Electron capture from hydrogen (n = 2) into B⁴⁺ (n = 7)

An electron in ℝ³ has H = −½Δ − 5/r_A − 1/r_B in atomic units, with A and B fixed R apart. In ξ = (r_A+r_B)/R and η = (r_B−r_A)/R, the level 8kσ of BH⁵⁺ has axial angular momentum m = 0, no node in ξ and 7 nodes in η, and 9lσ has one more in η (the names are those of the united atom). How close do their energies E come for 25 ≤ R ≤ 40?

Bounds are rounded outwards (lower ones down, upper ones up). Percentages and the tables' bounds on the gap come from the printed numbers.

A's n = 7 parabolic state with n₁ = 0, n₂ = 6 has E ≈ −25/98 − 1/R − 63/(5R²) − 4116/(25R³), and B's n = 2 state with n₂ = 1 has E ≈ −1/8 − 5/R − 15/R² − 30/R³. To order 1/R these uncertified curves meet at 4/(51/392) = 30.7, and with all their terms at 30.2. Their combinations have 6 + 1 = 7 or 8 nodes in η.

With E = −2p²/R², 2r_Ar_B(H−E) is the sum of X = −∂(ξ²−1)∂ + p²(ξ²−1) − 6Rξ on ξ > 1 and Y = −∂(1−η²)∂ + p²(1−η²) − 4Rη on |η| < 1. Both levels use X's lowest eigenvalue α, with Y's eighth or ninth β. Those never coincide, so 8kσ and 9lσ can't cross. As α + β grows with p and vanishes at a level, the level is above a trial energy exactly when α + β > 0 there. On Laguerre and Legendre series, X and Y are diagonal plus a sum of squares. Dropping the squares beyond a cut gives exact floors under α and β, and zeroing the coefficients beyond it gives ceilings.
At R = 31.5 and p = 12.3, 8kσ has α ≤ −172 and β ≤ 170, so α + β ≤ −2, and 9lσ has α ≥ −172.3 and β ≥ 173.5, so α + β ≥ 1.2. In Y, 151.3(1−η²) − 126.0η crests at η = −0.42 with the value 177.5, 8.4 above 8kσ's β ≈ 169.1, so the electron has to tunnel from B to A.

At 31.5, cuts at N Laguerre and L Legendre terms give:
N | L | 8kσ | 9lσ | apart by at least | time
2 | 12 | [−1.08, −0.29] | [−0.73, −0.24] | overlap | 30 ms
2 | 14 | [−0.660, −0.304] | [−0.527, −0.274] | overlap | 30 ms
2 | 16 | [−0.410, −0.306] | [−0.324, −0.291] | overlap | 20 ms
2 | 18 | [−0.326, −0.310] | [−0.314, −0.298] | overlap | 30 ms
3 | 20 | [−0.3137, −0.3124] | [−0.3010, −0.3003] | 0.0114 | 30 ms
3 | 23 | [−0.3127, −0.3126] | [−0.3006, −0.3004] | 0.012 | 30 ms

From 25 to 40 the two trade places. The last column has each one's probability (uncertified) of being on B's side of the crest in Y's potential.
R | 8kσ | 9lσ | gap ≤ | on B
25 | [−0.360, −0.359] | [−0.318, −0.317] | 0.043 | 0.63, 0.33
29 | [−0.328, −0.327] | [−0.310, −0.309] | 0.019 | 0.49, 0.45
31.5 | [−0.31265, −0.31264] | [−0.30043, −0.30042] | 0.0123 | 0.21, 0.72
35 | [−0.302, −0.301] | [−0.284, −0.283] | 0.019 | 0.01, 0.93
40 | [−0.293, −0.292] | [−0.262, −0.261] | 0.032 | <0.01, 0.98

A table says nothing between its rows, but the product RE falls as R grows, by the virial theorem. So on a stretch [x, y] the gap is at least (y × 9lσ's floor at y − x × 8kσ's ceiling at x)/y. For instance,
on [36.8, 40], (36.8×0.297 − 40×0.262)/40 ≥ 0.0112;
on [34.8, 36.8], (34.8×0.301 − 36.8×0.275)/36.8 ≥ 0.00964;
on [33.5, 34.8], (33.5×0.305 − 34.8×0.285)/34.8 ≥ 0.00860;
on [31.78, 32.56], (31.78×0.3113 − 32.56×0.2956)/32.56 ≥ 0.00824;
on [31.02, 31.78], (31.02×0.315 − 31.78×0.2993)/31.78 ≥ 0.00816;
on [30.11, 31.02], (30.11×0.3202 − 31.02×0.3025)/31.02 ≥ 0.00830;
on [26.5, 28.8], (26.5×0.347 − 28.8×0.31)/28.8 ≥ 0.00928;
on [25, 26.5], (25×0.359 − 26.5×0.316)/26.5 ≥ 0.0226.
10 stretches prove a gap of at least 0.00700, 22 stretches (0.6 s) prove 0.0110, and 59 stretches (1.5 s) prove 0.0120. So the least gap is in [0.0120, 0.0123], which fixes it to 2.5%; its top end is 9.8% of hydrogen's n = 2 binding energy.

The slopes of the two series differ by 4/R² + 4.8/R³ − 404/R⁴ = 0.00377 at R = 31.5. With that, Landau–Zener theory (no bound) gives even odds of capture in one passage at the radial speed π(0.0123)²/(2 ln 2 × 0.00377) = 0.091.